Exactly solvable pieces for the spin-5/2 Heisenberg model on the line graph of the kagome lattice, J = (1, 3/4, 1/2)

Spins 5/2 sit on the infinite line graph of the kagome lattice (a site on each of its bonds, with two sites joined if those bonds meet). Its 2D cell has six sites (A1 to A6), and A2(0,1) is A2 shifted by (0,1) cells. Each cell's 18 bonds form three symmetry classes:
class 1, J₁ = 1: A1–A3, A1–A5, A2–A4, A2–A6, A3–A5, A4–A6 (making triangles)
class 2, J₂ = 3/4: A1–A2, A1–A2(0,1), A3–A4, A3–A4(1,0), A5–A6(1,0), A5–A6(0,1) (making chains)
class 3, J₃ = 1/2: A1–A4, A1–A6(0,1), A2–A3, A2–A5(0,−1), A3–A6(1,0), A4–A5(−1,0) (making hexagons)
H = Σ J Sᵢ·Sⱼ counts each bond once, with ħ = 1. Bound the ground-state energy per site, e.

Decimal bounds are rounded outwards (lower ones down, upper ones up). Gaps and percentages come from the printed numbers.

Let cₖ be the mean of ⟨S·S⟩ over class k. The classes have 1, 1 and 1 bonds per site, so e = c₁ + (3/4)c₂ + (1/2)c₃. An operator inequality on a small piece, averaged over its symmetry copies, constrains c₁, c₂ and c₃ in any state. Minimizing e under such constraints gives a lower bound. A piece's sites are numbered as listed, and a sum of spins shares its letter with its quantum number.

Single bonds allow −35/4 ≤ c₁, c₂, c₃ ≤ 25/4, so e ≥ −315/16, with the optimum c = (−35/4, −35/4, −35/4).

Stars.
(a) On the four-arm star {A1, A2, A3, A5, A2(0,1)}, K = S₂+S₃+S₄+S₅ and T = S₁+K give S₁·K = (1/2)T(T+1) − (1/2)K(K+1) − 35/8, with minimum −55/2 at (K, T) = (10, 15/2) (next −25 at (9, 13/2), then −45/2 at (8, 11/2)). Its bonds 1–3, 1–4 (class 1) and 1–2, 1–5 (class 2) give 2c₁ + 2c₂ ≥ −55/2, which the last optimum's −35 violates.
(b) The four-arm star {A1, A3, A4, A5, A6(0,1)} has the levels of (a). Its bonds 1–2, 1–4 (class 1) and 1–3, 1–5 (class 3) give 2c₁ + 2c₃ ≥ −55/2, which the last optimum's −35 violates.
(c) On the six-arm star {A1, A2, A3, A4, A5, A2(0,1), A6(0,1)}, K = S₂+…+S₇ and T = S₁+K give S₁·K = (1/2)T(T+1) − (1/2)K(K+1) − 35/8, with minimum −40 at (K, T) = (15, 25/2) (next −75/2 at (14, 23/2), then −35 at (13, 21/2)). Its bonds 1–3, 1–5 (class 1), 1–2, 1–6 (class 2) and 1–4, 1–7 (class 3) give 2c₁ + 2c₂ + 2c₃ ≥ −40, which the last optimum's −105/2 violates.
By (a), (b) and (c), e = (1/4)(2c₁ + 2c₂) + (1/8)(2c₁ + 2c₃) + (1/8)(2c₁ + 2c₂ + 2c₃) ≥ −55/8 − 55/16 − 5 = −245/16, now at c = (−15/2, −25/4, −25/4).

Simplices.
(d) On the triangle {A1, A3, A5}, T = S₁+S₂+S₃ gives S₁·S₂ + S₁·S₃ + S₂·S₃ = (1/2)T(T+1) − 105/8, with minimum −51/4 at T = 1/2 (next −45/4 at 3/2, then −35/4 at 5/2). Its three bonds of class 1 give 3c₁ ≥ −51/4, which the last optimum's −45/2 violates.
(e) On the tetrahedron {A1, A2, A3, A4}, T = S₁+S₂+S₃+S₄ gives S₁·S₂ + S₁·S₃ + S₁·S₄ + S₂·S₃ + S₂·S₄ + S₃·S₄ = (1/2)T(T+1) − 35/2, with minimum −35/2 at T = 0 (next −33/2 at 1, then −29/2 at 2). Its bonds 1–3, 2–4 (class 1), 1–2, 3–4 (class 2) and 1–4, 2–3 (class 3) give 2c₁ + 2c₂ + 2c₃ ≥ −35/2, which the last optimum's −40 violates.
The new optimum also rests on a piece of an earlier kind.
(f) On the two-arm star {A1, A2, A2(0,1)}, K = S₂+S₃ and T = S₁+K give S₁·K = (1/2)T(T+1) − (1/2)K(K+1) − 35/8, with minimum −15 at (K, T) = (5, 5/2) (next −25/2 at (4, 3/2), then −23/2 at (5, 7/2)). Its two bonds of class 2 give 2c₂ ≥ −15, which the last optimum's −25/2 satisfies.
By (f), (d) and (e), e = (1/8)(2c₂) + (1/6)(3c₁) + (1/4)(2c₁ + 2c₂ + 2c₃) ≥ −15/8 − 17/8 − 35/8 = −67/8, now at c = (−17/4, −15/2, 3).

Complete multipartite pieces gain nothing, as c = (−17/4, −15/2, 3) still satisfies all 5 inequalities kept for these pieces, which aren't listed here.

Pieces with weighted inner bonds.
(g) On the 5-site piece {A1, A2, A2(0,1), A3, A5}, K = S₄+S₅, L = S₂+S₃+K and T = S₁+L give 6S₁·L + 5S₄·S₅ = 3T(T+1) − 3L(L+1) + (5/2)K(K+1) − 70, with minimum −595/4 at (K, L, T) = (2, 7, 9/2) and (3, 8, 11/2) (next −575/4 at (1, 6, 7/2) and (4, 9, 13/2)). Its bonds 1–4, 1–5, 4–5 (class 1) and 1–2, 1–3 (class 2), counted with their weights, give 17c₁ + 12c₂ ≥ −595/4, which the last optimum's −649/4 violates.
(h) On the 5-site piece {A1, A2(0,1), A2, A3, A4}, K = S₃+S₄+S₅, L = S₂+K and T = S₁+L give 7S₁·L + 5(S₃·S₄ + S₃·S₅ + S₄·S₅) = (7/2)T(T+1) − (7/2)L(L+1) + (5/2)K(K+1) − 385/4, with minimum −595/4 at (K, L, T) = (5/2, 5, 5/2) and (7/2, 6, 7/2) (next −575/4 at (3/2, 4, 3/2) and (9/2, 7, 9/2)). Its bonds 1–4, 3–5 (class 1), 1–2, 1–3, 4–5 (class 2) and 1–5, 3–4 (class 3), counted with their weights, give 12c₁ + 19c₂ + 12c₃ ≥ −595/4, which the last optimum's −315/2 violates.
(i) On the 5-site piece {A1, A3, A5, A2, A4}, K = S₁+S₂, L = S₄+S₅, M = S₃+L and T = K+M give 8K·M + 11S₄·S₅ + 11S₁·S₂ = 4T(T+1) − 4M(M+1) + (11/2)L(L+1) + (3/2)K(K+1) − 385/2, with minimum −451/2 at (K, L, M, T) = (3, 2, 9/2, 3/2) and (4, 2, 9/2, 1/2) (next −449/2 at (4, 3, 11/2, 3/2)). Its bonds 1–2, 1–3, 2–3, 4–5 (class 1), 1–4, 2–5 (class 2) and 1–5, 2–4 (class 3), counted with their weights, give 38c₁ + 16c₂ + 16c₃ ≥ −451/2, which the last optimum's −467/2 violates.
By (g), (h) and (i), e = (45/5072)(17c₁ + 12c₂) + (13/634)(12c₁ + 19c₂ + 12c₃) + (161/10144)(38c₁ + 16c₂ + 16c₃) ≥ −26775/20288 − 7735/2536 − 72611/20288 = −80633/10144, now at c = (−5143/1268, −2108/317, 11103/5072).

Trial states give upper bounds.
Point the spins in a plane, with A1 at 0°, A2 at 180°, A3 at 120°, A4 at 300°, A5 at 240°, A6 at 60° in every cell. Then c₁ = (25/4)cos 120°, c₂ = (25/4)cos 180° and c₃ = (25/4)cos 60°, so e ≤ −25/4 = −6.25.
Put A2, A4 and A5 down and A1, A3 and A6 up in every cell. Then 4 of 6, 6 of 6 and 2 of 6 bonds are antiparallel, so c = (−25/12, −25/4, 25/12) and e ≤ −275/48 < −5.7291.
On each antiparallel bond of class 1 or 2, with i up and j down, now apply exp(−2iθ SˣᵢSʸⱼ), and write s = sin θ, u = cos θ. These gates commute, and a partner of spin S shortens a site's mean spin by u^(2S). Summing 2S over a site's partners gives m = 15 (A1, A2, A3, A4) and 20 (A5, A6). With g = uᵐ⁻¹, a gated bond's ⟨S·S⟩ is multiplied by gᵢgⱼ + s(gᵢ + gⱼ), and any other's by u^(2S) for each partner that its ends don't share:
  c₁ = (25/12)u²⁰ − (25/6)u³³ − (25/6)su¹⁴ − (25/6)su¹⁹
  c₂ = −(25/6)u²⁸ − (25/12)u³⁸ − (25/3)su¹⁴ − (25/6)su¹⁹
  c₃ = (25/6)u¹⁵ − (25/12)u³⁰
At s = 0.07, c ≈ (−2.4190, −6.6294, 2.0806) and e ≤ −6.3507.

Each row keeps the pieces above it, except in the last column. Gaps run from the exact fractions above to the −6.3507 of the gated state, relative to its magnitude.
pieces added | inequalities kept for these pieces (the strongest for each left side) | e ≥ | gap | e ≥ from these and single bonds
single bonds | 6 | −19.6875 | 210% | −19.6875
stars | 16 | −15.3125 | 141% | −15.3125
simplices | 2 | −8.3750 | 32% | −8.6875
complete multipartite pieces | 5 | −8.3750 | 32% | −16.5625
pieces with weighted inner bonds | 458 | −7.9489 | 25% | −7.9489
The last column also rests on:
  2c₁ + 2c₂ ≥ −30, from equal weights on the square {A1, A4, A2, A3} (opposite corners first)
  2c₁ + 2c₂ + 2c₃ ≥ −85/2, from equal weights on the complete bipartite graph of 2 + 3 sites {A1, A3, A2, A4, A5}
  for simplices, e = (1/4)c₂ + (1/6)(3c₁) + (1/4)(2c₁ + 2c₂ + 2c₃) ≥ −35/16 − 17/8 − 35/8 = −139/16
  for complete multipartite pieces, e = (1/4)c₁ + (1/8)(2c₁ + 2c₂) + (1/4)(2c₁ + 2c₂ + 2c₃) ≥ −35/16 − 15/4 − 85/8 = −265/16
Of the inequalities kept in all rows together, 470 aren't printed above, as no bound in the table needs them.

So −7.9489 ≤ e ≤ −6.3507. The gated state leaves slack 28.0742 in (g), 18.7306 in (h) and 60.7972 in (i). Multiplied by 45/5072, 13/634 and 161/10144, that is 16%, 24% and 60% of the gap of 1.5982. With e ≤ −6.3507, single bonds and the lettered inequalities force −4.250 ≤ c₁ ≤ −0.826; −7.500 ≤ c₂ ≤ −0.130; −4.734 ≤ c₃ ≤ 5.461.

Varying J₂ alone also uses:
  17c₁ + 12c₃ ≥ −595/4, from weights 6 (1–2, 1–3, 1–4, 1–5) and 5 (4–5) on the 5-site piece {A1, A4, A6(0,1), A3, A5}
  12c₁ + 12c₂ + 19c₃ ≥ −595/4, from weights 7 (1–2, 1–3, 1–4, 1–5) and 5 (3–4, 3–5, 4–5) on the 5-site piece {A1, A6(0,1), A2, A3, A4}
The bound is then a broken line:
J₂ | optimal c | e ≥
0 to 7/23 | (−17/4, 19/8, −51/8) | −119/16 + (19/8)J₂
7/23 to 122/265 | (−5143/1268, 11103/5072, −2108/317) | −9359/1268 + (11103/5072)J₂
122/265 to 1/2 | (−171/44, 61/44, −25/4) | −617/88 + (61/44)J₂
1/2 to 51/88 | (−171/44, −25/4, 61/44) | −281/88 − (25/4)J₂
51/88 to 467/408 | (−5143/1268, −2108/317, 11103/5072) | −30041/10144 − (2108/317)J₂
467/408 to 2 | (−235/68, −15/2, 2395/816) | −3245/1632 − (15/2)J₂